25 free fermions in an undecomino

· · A B ·
· · C D E
F G H I J
K · · · ·

A to K are unit squares. Spinless fermions fill the lowest 25 levels λₙ of the continuum −∇² in their union, which has hard walls. Bound each level and the total energy. Do these levels obey Pólya's conjecture?

Bounds are rounded outwards (lower ones down, upper ones up), and the levels' ratios to Pólya's bound are rounded down. Gaps and percentages come from the printed bounds.

With area 11, the Li–Yau bound on the sum is 2π×25²/11 ≥ 356.9. Cutting the region into rectangles, and freeing each side that isn't entirely wall, lowers every level. A rectangle's levels are π² times the sum of (half-waves/length)² along x and y:

piece | size | hard on | levels/π²
AB | 2×1 | left, right, top | (1/2)² + (1/2)² = 1/2; 1 + (1/2)² = 5/4; (1/2)² + (3/2)² = 5/2; (3/2)² + (1/2)² = 5/2; too high: 1 + (3/2)² = 13/4
CDEHIJ | 3×2 | right, bottom | (1/6)² + (1/4)² = 13/144; (1/2)² + (1/4)² = 5/16; (1/6)² + (3/4)² = 85/144; (5/6)² + (1/4)² = 109/144; (1/2)² + (3/4)² = 13/16; (5/6)² + (3/4)² = 181/144; (7/6)² + (1/4)² = 205/144; (1/6)² + (5/4)² = 229/144; (1/2)² + (5/4)² = 29/16; (7/6)² + (3/4)² = 277/144; (5/6)² + (5/4)² = 325/144; (3/2)² + (1/4)² = 37/16; (3/2)² + (3/4)² = 45/16; (7/6)² + (5/4)² = 421/144; (1/6)² + (7/4)² = 445/144; too high: (1/2)² + (7/4)² = 53/16
FK | 1×2 | left, bottom, top | (1/2)² + (1/2)² = 1/2; (1/2)² + 1 = 5/4; (1/2)² + (3/2)² = 5/2; (3/2)² + (1/2)² = 5/2; too high: (3/2)² + 1 = 13/4
G | 1×1 | bottom, top | 0 + 1 = 1; 1 + 1 = 2; too high: 0 + 2² = 4

Hard partitions raise every level:

piece | size | levels/π²
AB | 2×1 | (1/2)² + 1 = 5/4; 1 + 1 = 2; (3/2)² + 1 = 13/4; (1/2)² + 2² = 17/4; too high: 1 + 2² = 5
CDEHIJ | 3×2 | (1/3)² + (1/2)² = 13/36; (2/3)² + (1/2)² = 25/36; (1/3)² + 1 = 10/9; 1 + (1/2)² = 5/4; (2/3)² + 1 = 13/9; 1 + 1 = 2; (4/3)² + (1/2)² = 73/36; (1/3)² + (3/2)² = 85/36; (2/3)² + (3/2)² = 97/36; (4/3)² + 1 = 25/9; (5/3)² + (1/2)² = 109/36; 1 + (3/2)² = 13/4; (5/3)² + 1 = 34/9; (4/3)² + (3/2)² = 145/36; (1/3)² + 2² = 37/9; 2² + (1/2)² = 17/4; too high: (2/3)² + 2² = 40/9
FK | 1×2 | 1 + (1/2)² = 5/4; 1 + 1 = 2; 1 + (3/2)² = 13/4; 2² + (1/2)² = 17/4; too high: 1 + 2² = 5
G | 1×1 | 1 + 1 = 2; too high: 1 + 2² = 5

Crouzeix–Raviart levels μₙ on triangles of diameter at most h give 1/λₙ ≤ 1/μₙ + (0.1893h)² (Liu). This proves λ₂₈ ≥ 41.7, which lets the Lehmann–Goerisch method turn 27 piecewise polynomial Ritz functions into lower bounds. Level by level, there are four lower bounds and two upper ones:

n | ≥ cut | ≥ enclosing 5×4 box | ≥ Liu | ≥ Lehmann | ≤ Ritz | ≤ partitioned
1 | 0.89 | 1.01 | 2.67 | 2.6859 | 2.6860 | 3.57
2 | 3.08 | 2.19 | 5.59 | 5.6096 | 5.6097 | 6.86
3 | 4.93 | 2.86 | 6.69 | 6.7334 | 6.7335 | 10.97
4 | 4.93 | 4.04 | 9.32 | 9.4112 | 9.4114 | 12.34
5 | 5.82 | 4.16 | 10.45 | 10.5148 | 10.5150 | 12.34
6 | 7.47 | 5.94 | 11.24 | 11.3272 | 11.3273 | 12.34
7 | 8.01 | 6.02 | 11.77 | 11.8441 | 11.8442 | 14.26
8 | 9.86 | 6.93 | 14.24 | 14.3274 | 14.3275 | 19.74
9 | 12.33 | 7.13 | 14.98 | 15.0675 | 15.0676 | 19.74
10 | 12.33 | 8.78 | 16.95 | 17.0728 | 17.0730 | 19.74
11 | 12.40 | 9.10 | 19.38 | 19.5553 | 19.5554 | 19.74
12 | 14.05 | 10.26 | 19.40 | 19.5893 | 19.5894 | 20.02
13 | 15.69 | 10.48 | 19.60 | 19.7392 | 19.7393 | 23.31
14 | 17.88 | 11.44 | 22.52 | 22.7706 | 22.7708 | 26.60
15 | 18.98 | 11.86 | 24.47 | 24.7297 | 24.7299 | 27.42
16 | 19.73 | 12.33 | 25.18 | 25.4490 | 25.4492 | 29.89
17 | 22.27 | 13.42 | 27.82 | 28.1638 | 28.1641 | 32.08
18 | 22.82 | 14.82 | 28.76 | 29.0834 | 29.0840 | 32.08
19 | 24.67 | 15.42 | 29.35 | 29.7408 | 29.7413 | 32.08
20 | 24.67 | 15.81 | 29.60 | 29.9851 | 29.9856 | 37.29
21 | 24.67 | 16.18 | 30.85 | 31.3159 | 31.3166 | 39.76
22 | 24.67 | 16.67 | 34.27 | 34.7992 | 34.8011 | 40.58
23 | 27.75 | 17.00 | 35.10 | 35.6473 | 35.6499 | 41.95
24 | 28.85 | 18.97 | 35.87 | 36.3565 | 36.3614 | 41.95
25 | 30.49 | 19.73 | 37.78 | 38.4940 | 38.5001 | 41.95

Below, bracketing sums the cut and partitioned columns, and the finer Liu row and the last row sum theirs. The other rows are separate runs. Rows with a polynomial degree use Lehmann–Goerisch and Ritz, on meshes that are plain or graded towards the re-entrant corners. Liu's totals are compared with the last upper bound.

method | size | total ≥ | total ≤ | gap/upper | time
bracketing | 4 and 4 pieces | 399 | 619 | 36% | –
Liu, h = 0.35 | 492 edges | 450.8 | – | 15% | 90 ms
Liu, h = 0.088 | 8304 edges | 523.8 | – | 1.2% | 1.3 s
degree 2 | 141 functions | no bound, as Ritz value 27 is 44.78 | 562.5 | – | 9 ms
degree 3 | 343 functions | 479 | 533 | 10% | 40 ms
degree 3, graded | 649 functions | 491 | 532 | 7.7% | 70 ms
degree 5, graded | 2751 functions | 530.013 | 530.034 | 0.0040% | 0.3 s

Pólya's λₙ ≥ 4πn/11 holds for all 25: in order, the levels are at least 2.35, 2.45, 1.96, 2.05, 1.84, 1.65, 1.48, 1.56, 1.46, 1.49, 1.55, 1.42, 1.32, 1.42, 1.44, 1.39, 1.45, 1.41, 1.37, 1.31, 1.30, 1.38, 1.35, 1.32, 1.34 times as high. Summed, it would give 371.2, or 70% of the last upper bound.